Barta's bound for the XXZ model on a pentagonal antiprism

For 10 spins 1/2, H = Σ (−SᵢˣSⱼˣ − SᵢʸSⱼʸ + SᵢᶻSⱼᶻ) over 20 bonds: the path 1–2–…–10, 1–5, 1–6, 1–7, 2–7, 2–8, 3–8, 3–9, 4–9, 4–10, 5–10, 6–10. Bound the lowest energy E with total Sᶻ = 0, and the step from E to the lowest energy with Sᶻ = 1.

Bounds are rounded outwards (lower ones down, upper ones up) unless marked “about”. Errors and the step's range come from the printed bounds.

Every exchange element is −1/2, though the graph has odd loops, so E ≥ min Hψ/ψ for any ψ > 0 on the 252 configurations with 5 spins down. If a counts antiparallel bonds, ψ = 1 has Hψ/ψ = 5 − a. As a is at most 14 and averages 20×2×5×5/(10×9) = 100/9, −9 ≤ E ≤ −6.111.

Take ψ = tᵃ with t = 1.22. Exchanging an antiparallel bond's spins adds −½t^(the change in a) to the diagonal energy. The worst configuration at each a:
a | configurations | down spins of the worst | Hψ/ψ
14 | 30 | {1,3,4,6,8} | −2 − ½(4 + 10t⁻²) ≥ −7.360
12 | 120 | {1,2,3,4,6} | −1 − ½(3t² + 6 + 3t⁻²) ≥ −7.241
10 | 72 | {1…5} | −½(10t²) ≥ −7.442
8 | 20 | {1,2,3,6,7} | 1 − ½(2t⁴ + 5t² + t⁻²) ≥ −5.273
6 | 10 | {1,2,5,6,7} | 2 − ½(4t⁴ + 2t²) ≥ −3.920
So E ≥ −7.442. Raising t worsens the row a = 10, and lowering it a = 14. Numerically, those values of a hold 9.3% and 35% of the true state's weight.

For comparison, H is half the sum of the stars of 4 bonds around every site, with the minima −(4 + 2)/4, so E ≥ ½(−10×1.5) = −7.5.

The eigenvector certifies −6.94672 ≤ E ≤ −6.94671. Barta's and Rayleigh's bounds, each optimized, with parameters counted after symmetry and errors relative to that upper end:
  tᵃ (1 parameter): −7.386 (6.3%) and −6.913 (0.49%)
  a factor per bond (2 parameters): −7.340 (5.7%) and −6.916 (0.44%)
  + pairs at distance 2 (4 parameters): −7.022 (1.1%) and −6.9446 (0.030%)
  + all pairs (4 parameters): −7.022 (1.1%) and −6.9446 (0.030%)
Rayleigh's best t is about 1.301, and at its unrounded value Barta's bound is about −8.5.

With 4 spins down, such functions give [−6.575, −6.4447]. So by them alone the step lies between −6.575 + 6.9446 = 0.3696 and −6.4447 + 7.022 = 0.5773. That sector's eigenvector certifies [−6.44765, −6.44764], and the two eigenvectors narrow the difference to [0.49906, 0.49908].